Building the Kantorovich potential of three electrons on 9 sites of a face-centred cubic lattice

A finite lattice model has three electrons, at most one per site. With coordinates in units of 1/√2, the sites are A (0,1,0), B (0,0,1), C (1,1,1), D (0,2,1), E (1,3,1), F (2,1,2), G (1,2,2), H (0,3,2), J (1,1,3). The softened Coulomb pair energy 200/√(r² + 1) is rounded to w = 141, 115, 100, 89, 82 at squared distances r² = 1, 2, 3, 4, 5. The mean occupations are ρ = A 0.2, B 0.8, C 0.2, D 0.2, E 0.8, F 0.2, G 0.2, H 0.2, J 0.2. A plan is a mixture of configurations (lists of occupied sites) with these means, and V is the least mean repulsion of any plan. No quantum state with these occupations has less.

The pair energies are
    B   C   D   E   F   G   H   J
A 141 141 141 100  89 100  89  82
B     141 115  82 100 100  82 100
C         141 115 141 141 100 115
D             141 100 141 141 100
E                 100 141 141  89
F                     141  89 141
G                         141 141
H                             100

Given any potential u on the sites, call a configuration's repulsion minus its sum of u its net energy. If c is the lowest of the 84 net energies, averaging gives V ≥ c + Σ u_i ρ_i. Start from the Hartree potential Σ_{j≠i} w_ij ρ_j, rounded: u = A 321, B 221, C 361, D 358, E 231, F 300, G 354, H 310, J 287. The lowest is AFH, with c = 267 − 321 − 300 − 310 = −664, so V ≥ −664 + 819.8 = 155.8.

If every lowest configuration has at most k electrons in a set S, but ρ(S) > k, raising u on S by δ gains δ(ρ(S) − k), until a fuller configuration ties. Each step scans many sets for an S with a large gain. It lists the configurations that are lowest, then one that ties with them soonest and its present net energy.
1. S = BE has ρ = 1.6 but gets none from AFH. BDG has 1 there, at 356 − 221 − 358 − 354 = −577, so δ = 87. Now u = (321, 308, 361, 358, 318, 300, 354, 310, 287), c = −664, V ≥ 295.
2. S = BCEFJ has ρ = 2.2 but gets 1 from AFH, BDG. BEG has 2 there, at 323 − 308 − 318 − 354 = −657, so δ = 7. Now u = (321, 315, 368, 358, 325, 307, 354, 310, 294), c = −671, V ≥ 303.4.
3. S = BDEFHJ has ρ = 2.4 but gets 2 from AFH, BDG, BEG. BDF has 3 there, at 315 − 315 − 358 − 307 = −665, so δ = 6. Now u = (321, 321, 368, 364, 331, 313, 354, 316, 300), c = −683, V ≥ 305.8.
4. S = DEH has ρ = 1.2 but gets 1 from AFH, BDF, BDG, BEF, BEG. BDE has 2 there, at 338 − 321 − 364 − 331 = −678, so δ = 5. Now u = (321, 321, 368, 369, 336, 313, 354, 321, 300), c = −688, V ≥ 306.8.
5. S = J has ρ = 0.2 but gets none from AFH, BDE, BDF, BDG, BEF, BEG. AEJ has 1 there, at 271 − 321 − 336 − 300 = −686, so δ = 2. Now u = (321, 321, 368, 369, 336, 313, 354, 321, 302), c = −688, V ≥ 307.2.
6. S = C has ρ = 0.2 but gets none from AEJ, AFH, BDE, BDF, BDG, BEF, BEG, BEJ. BCE has 1 there, at 338 − 321 − 368 − 336 = −687, so δ = 1. Now u = (321, 321, 369, 369, 336, 313, 354, 321, 302), c = −688, V ≥ 307.4.

The lowest configurations can now be mixed into ρ, and such a plan attains the bound:
probability | configuration | repulsion | sum of u
0.2 | AEJ | 100 + 82 + 89 = 271 | 959
0.2 | BCH | 141 + 82 + 100 = 323 | 1011
0.2 | BDE | 115 + 82 + 141 = 338 | 1026
0.2 | BEF | 82 + 100 + 100 = 282 | 970
0.2 | BEG | 82 + 100 + 141 = 323 | 1011
Hence V = 0.2·271 + 0.2·323 + 0.2·338 + 0.2·282 + 0.2·323 = 307.4, which is 102.64 below the mean field, Σ_{i<j} w_ij ρ_i ρ_j = 410.04. Relative to that 102.64, the gap was 148% initially, 12% after step 1, 1.6% after step 3 and 0.19% after step 5.

Since c doesn't depend on ρ, the same u is a tangent bound for every other density:
charge moved | tangent bound | exact | an optimal plan
0.2 from A to B | 307.4 + 0.2·0 = 307.4 | 307.4 | 0.2 BCH + 0.2 BDE + 0.2 BEF + 0.2 BEG + 0.2 BEJ
0.2 from G to C | 307.4 + 0.2·15 = 310.4 | 310.4 | 0.2 AEJ + 0.2 BCE + 0.2 BCH + 0.2 BDE + 0.2 BEF
0.2 from H to D | 307.4 + 0.2·48 = 317 | 317 | 0.2 AEJ + 0.2 BCE + 0.2 BDE + 0.2 BDG + 0.2 BEF
0.4 from E to D | 307.4 + 0.4·33 = 320.6 | 320.6 | 0.2 AEJ + 0.2 BCH + 0.2 BDE + 0.2 BDF + 0.2 BDG